Density-matrix conditions for a 10-site piece of the triangular lattice in the Hubbard model

The sites, with one orbital each, lie on a triangular grid:

 1   2   3   4   5
   6   7       8
     9      10

The 14 nearest-neighbour bonds are 1–2–3–4–5, 6–7, 1–6, 2–6, 2–7, 3–7, 4–8, 5–8, 6–9, 7–9 and 8–10. The Hamiltonian is H = −t Σ hᵢⱼ + U Σ nᵢ↑nᵢ↓, where hᵢⱼ = Σσ (c†ᵢσ cⱼσ + h.c.) hops along a bond. Here t = 1 and U = 8, so energies are in units of t.

We bound E₀, the lowest energy of this finite lattice model with eight electrons and any spin, by minimizing ⟨H⟩ under conditions that every two-electron density matrix obeys. The dual solutions are verified in interval arithmetic.

Bounds are rounded outwards (lower ones down, upper ones up). Gaps, gains and their percentages come from the printed numbers.

The one-electron levels are −3.281, −2.263, −0.814, −0.618, −0.213, 0.799, 1.367, 1.477, 1.618 and 1.928, so eight free electrons close a shell below a gap of 0.405. The best determinant found, which breaks spin symmetry with |n↑ − n↓| up to 0.96, gives E₀ ≤ −5.975 and a Lanczos vector of spin 1 over 44,100 determinants gives E₀ ≤ −7.892, a correlation energy of 1.917.

Averaged over spin rotations and the symmetry (1↔9, 2↔7), the one- and two-electron density matrices have 1526 distinct entries, which fix ⟨H⟩ and are tied by ⟨Σnᵢ⟩ = 8 and ⟨c†c(Σnᵢ − 8)⟩ = 0. Condition D asks for ⟨A†A⟩ ≥ 0 for every combination A of products cc, which gives blocks of 55 singlet and 45 triplet pairs. Alone, it lets all 28 electron pairs take the ground state of two electrons with the one-body terms divided by 7. That energy is at least −0.8066 for a singlet and −0.7921 for a triplet, so E₀ ≥ 28×(−0.8066) = −22.5848. This puts 6.42 electrons in one orbital.

Q does the same for c†c†, and G for c†c less a constant, with 100 charge and 100 spin operators. T1 and T2 ask for ⟨A†A + AA†⟩ ≥ 0 with A made of ccc or of c†cc, in which three-electron terms cancel. Here their terms lie on at most two sites or on one of the 20 connected triples. Symmetry splits the blocks further.

conditions | largest block | seconds | E₀ ≥ | gap/correlation energy
DQ | 39 | 1.9 | −11.410 | 184%
DG | 68 | 3.2 | −9.297 | 73%
DQG | 68 | 4.0 | −9.111 | 64%
DQG + T1 | 85 | 5.1 | −8.798 | 47%
DQG + T2 terms within a bond | 68 | 4.4 | −9.010 | 58%
DQG + T2 terms on any two sites | 188 | 6.5 | −8.727 | 44%
DQG + T1 + T2 | 263 | 12 | −8.447 | 29%

The optima found violate the missing conditions by these lowest eigenvalues, for A with a unit vector of coefficients over distinct products of spin orbitals.

optimum | Q (singlet, triplet) | G (charge, spin) | T1 (spin ½, 3/2) | T2 (spin ½, 3/2)
D | −2.8, −2.8 | −8.2, −19 | −2.3, −1.7 | −11, −11
DQ | imposed | −0.41, −0.51 | −0.099, −0.057 | −0.51, −0.50
DG | −0.080, ≥ 0 | imposed | −0.068, −0.013 | −0.081, −0.046
DQG | imposed | imposed | −0.044, −0.014 | −0.062, −0.048
DQG + T1 | imposed | imposed | imposed | −0.043, −0.038

A most violated T2 operator at the DQG optimum has 0.5%, 77.9% and 21.6% of its weight on one, two and three sites. Of the 0.664 that T1 and T2 gain together, T1 alone brings 47% and T2 within bonds 15%. Taking one block out of DQG lowers its unrounded bound by 2.097 for D's singlets, 0.583 for G's spin block, 0.187 for Q's singlets, 0.065 for G's charge block and 0.026 for D's triplets, and by under 0.001 for Q's triplets. Some of the uncertified optimal moments compare with the symmetry-averaged trial state's as follows.

moment | DQ | DQG | all five | trial state
⟨n₁⟩ | 0.831 | 0.841 | 0.856 | 0.885
⟨n₂⟩ | 0.777 | 0.760 | 0.756 | 0.726
⟨n₃⟩ | 0.829 | 0.815 | 0.834 | 0.839
⟨n₄⟩ | 0.783 | 0.771 | 0.744 | 0.717
⟨n₅⟩ | 0.749 | 0.784 | 0.772 | 0.758
⟨n₁↑n₁↓⟩ | 0.006 | 0.013 | 0.018 | 0.019
⟨n₂↑n₂↓⟩ | 0.006 | 0.020 | 0.028 | 0.032
⟨n₃↑n₃↓⟩ | 0.008 | 0.018 | 0.026 | 0.038
⟨n₄↑n₄↓⟩ | 0.006 | 0.021 | 0.029 | 0.030
⟨n₅↑n₅↓⟩ | 0.003 | 0.017 | 0.022 | 0.025
⟨h₁₂⟩ | 0.948 | 0.753 | 0.716 | 0.497
⟨h₁₆⟩ | 0.841 | 0.745 | 0.714 | 0.732
⟨h₂₃⟩ | 0.775 | 0.710 | 0.706 | 0.792
⟨h₂₆⟩ | 0.702 | 0.676 | 0.686 | 0.573
⟨h₂₇⟩ | 0.574 | 0.641 | 0.650 | 0.877
⟨S₁·S₂⟩ | −0.459 | −0.195 | −0.183 | −0.003
⟨S₁·S₆⟩ | −0.351 | −0.173 | −0.173 | −0.273
⟨S₂·S₃⟩ | −0.292 | −0.143 | −0.155 | −0.200
⟨S₂·S₆⟩ | −0.238 | −0.111 | −0.121 | −0.087
natural occupation 3 | 1.651 | 1.344 | 1.353 | 1.498
natural occupation 4 | 1.373 | 1.189 | 1.190 | 1.005
natural occupation 5 | 0.623 | 0.860 | 0.883 | 0.988
natural occupation 6 | 0.120 | 0.297 | 0.326 | 0.410

As the electron number N varies, the first three rungs give these lower bounds.

N | best determinant | trial spin | E₀ ≤ | DQ | DG | DQG | last gap/correlation energy
4 | −7.887 | 0 | −9.256 | −10.048 | −9.335 | −9.309 | 3.9%
5 | −7.923 | 1/2 | −9.425 | −10.854 | −9.796 | −9.741 | 21%
6 | −7.710 | 1 | −9.426 | −11.382 | −10.037 | −9.943 | 30%
7 | −7.138 | 1/2 | −9.041 | −11.628 | −9.937 | −9.798 | 40%
8 | −5.975 | 1 | −7.892 | −11.410 | −9.297 | −9.111 | 64%
9 | −4.522 | 1/2 | −6.096 | −10.403 | −7.741 | −7.592 | 95%
10 | −2.533 | 0 | −3.636 | −7.761 | −4.772 | −4.610 | 88%